Free energy of the spin-½ anisotropic XY antiferromagnet in a field on the CdSO₄ net with two types of bond at T = 6

The infinite CdSO₄ net has sites A and B in each cell (x,y,z). With a bare letter meaning cell 0, the bonds of type 1 are the translates of A–A(0,1,0), A–B and A–B(0,0,−1); those of type 2 are the translates of B–B(1,0,0). Each site has Pauli matrices X, Y, Z, and H is the sum of 2 XᵢXⱼ + YᵢYⱼ over bonds of type 1, XᵢXⱼ + (1/2) YᵢYⱼ over bonds of type 2 and −Zᵢ over sites. Bound f = −T ln tr e^(−H/T) per site.

Bounds are rounded outwards (lower ones down, upper ones up). Gaps and their scale Δ come from the printed numbers, and Δ is rounded up.

Cover the lattice with copies of a tile of N sites. The product of their Gibbs states gives Nf ≤ −T ln tr e^(−H_tile/T) + ⟨cut bonds⟩ (Gibbs–Bogoliubov).

The tile 1 = A, 2 = B has these levels.
even number of ↓: on ↑↑, ↓↓, [−2, 1; 1, 2] gives −√5, √5
odd number of ↓: on ↑↓, ↓↑, [0, 3; 3, 0] gives −3, 3
The trace is e^(1/2) + e^(0.372678) + e^(−0.37268) + e^(−1/2) ≈ 4.3958, and the cut bonds average zero, so f ≤ −4.4419.

The tile 1 = A(0,−1,0), 2 = B(0,−1,0), 3 = A, 4 = B, repeated by (1,0,0), (0,2,0) and (0,0,1), has these levels.
even number of ↓: the characteristic polynomial has the factor E⁶ − 67E⁴ + 851E² − 81, and the levels are −7.072, −4.109, −3, −0.310, 0.310, 3, 4.109, 7.072
odd number of ↓: −7.246, −3.936, −2.827, −0.136, 0.136, 2.827, 3.936, 7.246
With them unrounded, the trace is e^(1.21) + e^(1.18) + e^(0.68) + e^(0.66) + e^(1/2) + … ≈ 20.6205, so f ≤ −4.5394.

These are the bounds from the tiles found to keep the most squared coupling, with times that leave out that search.
N | bonds kept | f ≤ | time
2 | 1 of 4 | −4.4419 | 0.01 s
4 | 3 of 8 | −4.5394 | <0.01 s
6 | 5 of 12 | −4.5711 | <0.01 s
8 | 8 of 16 | −4.6365 | 0.02 s

Now order the sites by z, then y, then x, then letter. Give each a shield, a few earlier sites, and let h be its bonds to earlier sites plus its field. By strong subadditivity, f is at least the mean over sites of ⟨h⟩ − T[S(site and shield) − S(shield)]. Each term alone is at least −T ln λmax(R), where R is e^(−h/T) traced over the site.
A has the earlier neighbours A(0,−1,0), B(0,0,−1), and R has eigenvalues 2.028, 2.144, 2.496, 2.612. Its shield then grows by B(0,1,−1), B(−1,0,0).
B has the earlier neighbours A, B(−1,0,0), and R has eigenvalues 2.063, 2.120, 2.294, 2.351. Its shield then grows by B(0,−1,0), A(1,−1,0).
So −3 ln(2.612 × 2.351) gives f ≥ −5.45. The Markov entropy decomposition instead minimizes that mean over density matrices that agree wherever their images under H's symmetries overlap, with shields grown to k sites. Its gap to the best tiling's f ≤ −4.6365 is given relative to Δ = 0.837, the most that the best lower bound lets f lie below −T ln 2.
k | unknown averages | f ≥ | gap/Δ | time
2 | 31 | −5.2459 | 73% | 0.1 s
3 | 117 | −5.0745 | 52% | 0.2 s
4 | 506 | −4.9953 | 43% | 1 s

These are some uncertified averages in the density matrices that attain those bounds.
average | k = 2 | k = 3 | k = 4
⟨XX⟩ on A, A(0,1,0) | −0.506 | −0.462 | −0.443
⟨YY⟩ on A, A(0,1,0) | −0.099 | −0.098 | −0.109
⟨XX⟩ on A, B | −0.504 | −0.422 | −0.417
⟨YY⟩ on A, B | −0.094 | −0.121 | −0.115
⟨XX⟩ on B, B(1,0,0) | −0.495 | −0.415 | −0.306
⟨YY⟩ on B, B(1,0,0) | −0.060 | −0.080 | −0.052
⟨Z⟩ on A | 0.114 | 0.122 | 0.124
⟨Z⟩ on B | 0.128 | 0.136 | 0.136
⟨XX⟩ on A, B(0,1,−1) | 0.934 | 0.373 | 0.382

With translations as the only lattice symmetry, k = 3 gives −5.1084. For comparison, the high-temperature series −T ln 2 − (73/16)T⁻¹ + (4385/384)T⁻³ is no bound. It is set beside the bounds on f here.
T | k = 3 ≥ | tiles ≤ | series
24 | −16.858 | −16.760 | −16.825
12 | −8.771 | −8.564 | −8.691
6 | −5.075 | −4.636 | −4.866
3 | −3.835 | −2.944 | −3.177
3/2 | −3.711 | −2.408 | −0.698